Lower bounds from spin-reflection positivity for a 2×5 ladder in the Hubbard model

The 10 sites have one orbital each, and the 13 bonds are 1–2–3–4–5, 6–7–8–9–10, 1–6, 2–7, 3–8, 4–9 and 5–10. The Hamiltonian is H = −t Σ hᵢⱼ + U Σ nᵢ↑nᵢ↓, where hᵢⱼ = Σσ (c†ᵢσ cⱼσ + h.c.) hops along a bond. Here t = 1 and U = 6, so energies are in units of t.

E(M) is the lowest energy of this finite lattice model with 10 electrons and Sᶻ = M, that is, with total spin at least M. We certify these energies and the spin gap.

Bounds are rounded outwards (lower ones down, upper ones up), unless marked ≈. Differences and percentages come from the printed numbers, and errors marked < are rounded up.

Sites 1, 3, 5, 7 and 9 form one sublattice, against five in the other, and we start from half the difference, M = 0. Exchange particles and holes for the down spins, with a sign on one sublattice. A state becomes a 252×252 matrix W, indexed by the occupations a of five up electrons and b of five down holes. H acts as L(W) = TW + WT + D∘W, where T is the spinless hopping, ∘ multiplies entries, and D(a, b) = 30 − 6a·b. The cross term is minus a Gram matrix.

Replacing a Hermitian W by |W| can't raise that term and changes no other, so some lowest state has W₀ ⪰ 0 (Lieb). If W ≻ 0 and L(W) ⪰ eW, then E(0) tr(W₀W) = tr(W₀L(W)) ≥ e tr(W₀W). This matrix form of Barta's bound needs only 252×252 factorizations for 63,504 amplitudes. The one-electron levels are ±2.732, ±2, ±1, ±0.732 and 0 (twice). W = 1 has L(W) = 2T, so the lowest five give e ≈ 2×(−6.464) = −12.928. The best determinant found gives −4.01692 and a converged Lanczos vector −4.85917. Errors below are measured from the latter, as shares of the correlation energy between the two, 0.84225.

The matrix exp(−βT) is a projected spin-density-wave state, and multiplying its entries by exp(−gD), a Gutzwiller factor, keeps it positive. With tr W² = 1 and δ = 10⁻⁷ added to the diagonal, the largest e and the Rayleigh quotient bracket E(0) (a dash is below −100):

β | g = 0 | g = 0.05 | g = 0.1 | g = 0.2 | g = 0.3
0.15 | [−8.4, −3.2] | [−9.4, −2.6] | [−10.2, −2.0] | [−11.3, −1.2] | [−12.0, −0.6]
0.3 | [−8.2, −4.29] | [−6.9, −3.99] | [−8.0, −3.4] | [−9.9, −2.1] | [−11.2, −1.2]
0.4 | [−22, −4.22] | [−6.2, −4.37] | [−7.0, −3.99] | [−9.2, −2.7] | [−10.7, −1.6]
0.7 | [–, −2.8] | [−20, −4.22] | [−6.1, −4.60] | [−7.6, −3.7] | [−9.6, −2.4]
1.5 | [–, −0.2] | [−44, −2.6] | [−16, −4.06] | [−8.5, −4.32] | [−9.3, −3.0]
3 | [–, 1.0] | [−56, −1.6] | [−25, −3.3] | [−14.6, −4.16] | [−14.1, −3.2]

The best lower bound here, at β = 0.7 and g = 0.1, errs by 147%, and the best upper bound, at the same point, by 31%. Lanczos vectors grown from W = 1 needn't be positive, so δ is tuned for their lower bounds.

steps | least eigenvalue of W | δ | E(0) ≥ | error | E(0) ≤ | error
4 | −0.004 | 0.03 | −6.51 | 196% | −4.369 | 58%
8 | −0.006 | 0.03 | −6.54 | 200% | −4.741 | 14%
12 | −0.003 | 0.03 | −7.37 | 298% | −4.842 | 2.0%
16 | 6×10⁻⁴ | 0.003 | −5.39 | 63% | −4.8576 | 0.19%
24 | 10⁻⁴ | 10⁻⁴ | −5.05 | 23% | −4.85916 | 0.0012%
32 | 2×10⁻⁴ | 3×10⁻⁵ | −4.8675 | 0.99% | −4.85917 | <0.002%

After 90 Lanczos steps, W's eigenvalues begin 0.462, 0.460, 0.235, 0.229 and 0.205. With δ = 10⁻⁹ it proves −4.85918 ≤ E(0) ≤ −4.85917, in 0.2 s. Other sectors go the same way.

M | size of W | free electrons | E(M) ≥ | E(M) ≤ | E(M) − E(M − 1)
0 | 252 | −12.928 | −4.8592 | −4.8591 | –
1 | 210 | −12.928 | −4.6133 | −4.6132 | [0.2458, 0.2460]
2 | 120 | −11.464 | −4.0951 | −4.0950 | [0.5181, 0.5183]
3 | 45 | −9.464 | −3.2602 | −3.2601 | [0.8348, 0.8350]
4 | 10 | −5.464 | −1.8591 | −1.8590 | [1.4010, 1.4012]
5 | 1 | 0.000 | 0.0000 | 0.0000 | [1.8590, 1.8591]

So the ground state is a singlet, and the lowest state of higher spin is 0.2458 to 0.2460 above it, against 0.000 for free electrons.